Temple and Schur bounds for V₄ as a three-armed star

All 4 sites are V⁴⁺ (s = 1/2). H = Σ J Sᵢ·Sⱼ over 3 bonds (model values, cm⁻¹):
J = 90 on 1–4
J = 80 on 1–3
J = 70 on 1–2
Bound E(S), the lowest energy of total spin S, and find the ground state's spin.

Bounds are rounded outwards (lower ones down, upper ones up), and the squared elements w and the terms of Schur's sum are rounded up. Errors and differences come from the printed numbers.

With S(…) summing spins, H is H₀ = 80 S₁·S(2,3,4) plus V = −10 S₁·S₂ + 10 S₁·S₄. If S(2,4) and S(2,3,4) have spins a and b, H₀ has Kambe's levels ε = −40 b(b+1) + 40 S(S+1) − 30. Piece by piece,
  −10 S₁·S₂ ≥ −10×(1/2)×(1/2) = −2.5
  10 S₁·S₄ ≥ −10×(1/2)×(1/2 + 1) = −7.5
So V ≥ −2.5 − 7.5 = −10.

By Weyl, a sector's nth level is at least its nth ε − 10; ρ is this bound for n = 2. Its first Kambe state has ⟨H⟩ = η ≥ E, where each bond of V adds J × projection factors × the dot product of the groups it joins. V's squared elements w to other states follow from 6j symbols, and only nonzero ones are listed. Temple gives E ≥ η − Σw/(ρ − η) if η < ρ. The Schur complement gives E ≥ L if L < ρ and Σ w/(ε − 10 − L) ≤ η − L.

S = 1, 3 multiplets: (a, b) = (1, 3/2) at ε = −100, (0, 1/2) at 20, (1, 1/2) at 20.
  η = −100 − 10×(1/3)×(−5/4) + 10×(1/3)×(−5/4) = −100, and ρ = 10.
  To (0, 1/2) at 20: w = (−10 − 10)²×1/6 < 66.67
  Temple: E ≥ −100 − 66.67/110 ≥ −100.607.
  Schur: L = −100.603 works, as 66.67/110.603 ≤ 0.6028 ≤ 0.603.

S = 0, 2 multiplets: (a, b) = (0, 1/2) at ε = −60, (1, 1/2) at −60.
  η = −60 + 0 + 0 = −60. The lowest ε is degenerate, so Weyl's E ≥ −70 stands.

Diagonalization certifies −100.5534 ≤ E(1) ≤ −100.5533. Errors from that upper end, relative to η − E ≈ −100 + 100.5533 = 0.5533, with Schur and Ritz keeping the lowest Kambe states exactly:
  Weyl: ≥ −110 (1707%)
  Temple: ≥ −100.607 (9.7%)
  1 state: ≥ −100.603 (9.0%), ≤ −100 (100%)
With the true second level, about 17.4, in place of ρ, Temple's formula would give −100 − 66.67/117.4 ≈ −100.568, an error of 2.7%.

For other spins Weyl gives E(2) ≥ 50 from (1, 3/2). So S = 1 is lowest, by between −70 + 100.5533 = 30.5533 and −60 + 100.5534 = 40.5534 cm⁻¹.